Entropy of a three-state model with anisotropic exclusions on the square lattice

Each site of the infinite square lattice is in one of the states a, b, c. Neighbours along x may not form the pair bc, and neighbours along y may not form the pairs bb, bc or cc, in either order. All allowed configurations have weight 1. Bound κ = lim Z^(1/N), where Z sums these weights on a rectangle of N sites with free boundaries. The entropy per site is ln κ.

Bounds are rounded outwards (lower ones down, upper ones up), and the gaps between them come from the printed numbers.

Let λₙ and μₙ be the growth factors of Z per row on an open strip and on a cylinder, with rows of n sites along x. Building Z column by column instead uses a matrix S that is symmetric, because the weights are mirror symmetric. Rayleigh's principle for S, with half of a strip as trial vector, gives κ^(n−m) ≥ λₙ/λₘ for odd m < n, and tr Sⁿ gives κⁿ ≤ μₙ for even n (Calkin–Wilf).

Each growth factor is the top eigenvalue of a transfer matrix T. Rows equivalent under spatial symmetry or exchanging b with c form one class, as do those joined by a slash, which continue alike. Entry (i, j) sums the weights of all rows of class j that can follow one of class i. Rows that are forbidden, or that nothing can follow, are left out.

Strip of 1, on a, b: T = [1 2; 1 0], so λ₁ = 2.
Strip of 2, on aa, ab, bb: T = [1 4 2; 1 2 0; 1 0 0] has the characteristic factor x³ − 3x² − 4x + 4, so λ₂ ≈ 3.7785. Closing it changes nothing, so μ₂ = λ₂.
Strip of 3, on aaa, aab, aba, abb, bab/bac, bbb: T = [1 4 2 4 4 2; 1 2 2 2 0 0; 1 4 0 0 4 0; 1 2 0 0 0 0; 1 0 2 0 0 0; 1 0 0 0 0 0] maps (58, 32, 36, 17, 18, 8) to (414, 228, 258, 122, 130, 58), so 228/32 ≤ λ₃ ≤ 58/8. Numerically, λ₃ ≈ 7.1531.
Cylinder of 3, on aaa, aab, abb, bbb: T = [1 6 6 2; 1 4 2 0; 1 2 0 0; 1 0 0 0] has the characteristic factor x⁴ − 5x³ − 14x² + 12x + 8, so μ₃ ≈ 6.7785.
Strip of 4, on aaaa, aaab, aaba, aabb, abab/abac, abba, abbb, baab/baac, babb/bacc, bbbb: T = [1 4 4 4 8 2 4 4 8 2; 1 2 4 2 4 2 2 0 0 0; 1 4 2 2 4 0 0 4 4 0; 1 2 2 2 0 0 0 0 0 0; 1 2 2 0 4 0 0 0 0 0; 1 4 0 0 0 0 0 4 0 0; 1 2 0 0 0 0 0 0 0 0; 1 0 4 0 0 2 0 0 0 0; 1 0 2 0 0 0 0 0 0 0; 1 0 0 0 0 0 0 0 0 0] maps (257, 142, 157, 74, 90, 84, 40, 78, 42, 19) to (3483, 1925, 2127, 1003, 1215, 1137, 541, 1053, 571, 257), so 1215/90 ≤ λ₄ ≤ 571/42. Numerically, λ₄ ≈ 13.541.
Cylinder of 4, on aaaa, aaab, aabb, abab/abac, abbb, bbbb: T = [1 8 8 8 8 2; 1 6 4 4 2 0; 1 4 2 0 0 0; 1 4 0 4 0 0; 1 2 0 0 0 0; 1 0 0 0 0 0] maps (128, 77, 40, 49, 22, 10) to (1652, 990, 516, 632, 282, 128), so 128/10 ≤ μ₄ ≤ 1652/128. Numerically, μ₄ ≈ 12.877.
Cylinder of 6, on aaaaaa, aaaaab, aaaabb, aaabab/aaabac, aaabbb, aabaab/aabaac, aababb/aabacc, aabbbb, ababab/ababac, ababbb/abaccc, abbabb/abbacc, abbbbb, bbbbbb: T = [1 12 12 24 12 12 48 12 16 24 12 12 2; 1 10 8 16 6 8 24 4 8 8 4 2 0; 1 8 6 8 4 4 8 2 0 0 0 0 0; 1 8 4 12 2 4 8 0 8 4 0 0 0; 1 6 4 4 2 0 0 0 0 0 0 0 0; 1 8 4 8 0 8 16 0 0 0 4 0 0; 1 6 2 4 0 4 4 0 0 0 0 0 0; 1 4 2 0 0 0 0 0 0 0 0 0 0; 1 6 0 12 0 0 0 0 8 0 0 0 0; 1 4 0 4 0 0 0 0 0 0 0 0 0; 1 4 0 0 0 4 0 0 0 0 0 0 0; 1 2 0 0 0 0 0 0 0 0 0 0 0; 1 0 0 0 0 0 0 0 0 0 0 0 0] maps (274, 165, 87, 103, 46, 98, 53, 24, 66, 29, 29, 13, 6) to (12598, 7598, 3988, 4730, 2116, 4514, 2454, 1108, 3028, 1346, 1326, 604, 274), so 274/6 ≤ μ₆ ≤ 604/13. Numerically, μ₆ ≈ 46.024.

Each eigenvalue lies between a Rayleigh quotient and the largest ratio (Tv)ᵢ/vᵢ of a positive vector (Collatz–Wielandt), and what follows uses those enclosures unrounded, or the exact values. The table takes the best m, and gives the least gap so far in ln κ over the entropy, Δ ≈ 0.638 per site.
n | m | κ ≥ | κ ≤ | gap/Δ | time
2 | 1 | 1.8892 | 1.9439 | 4.5% | <0.01 s
3 | 1 | 1.8911 | – | 4.3% | <0.01 s
4 | 3 | 1.8929 | 1.8944 | 0.12% | <0.01 s
5 | 3 | 1.8929 | – | 0.12% | <0.01 s
6 | 5 | 1.892996 | 1.893060 | 0.0053% | <0.01 s
7 | 5 | 1.892996 | – | 0.0053% | <0.01 s
8 | 7 | 1.8929961 | 1.8930005 | 0.00036% | 0.07 s
9 | 7 | 1.8929961 | – | 0.00036% | 0.06 s
10 | 9 | 1.89299616 | 1.89299652 | 3.0×10⁻⁵% | 1 s
11 | 9 | 1.89299616 | – | 3.0×10⁻⁵% | 1 s
12 | 11 | 1.892996169 | 1.892996201 | 2.6×10⁻⁶% | 11 s

Parity matters here: λ₃/λ₂ = 1.89312 exceeds κ and μ₃^(1/3) = 1.89254 is below κ. Strips and cylinders with rows along y give 1.89283 ≤ κ ≤ 1.89367 up to n = 8.

Altogether 0.638160848 ≤ ln κ ≤ 0.638160866. With activities exp(∓0.0005) for state a, μ₁₂ gives κ ≤ 1.892342249 and κ ≤ 1.893650416. By convexity, with κ ≥ 1.892996169, its share ρ of the sites obeys 0.69100 ≤ ρ ≤ 0.69111.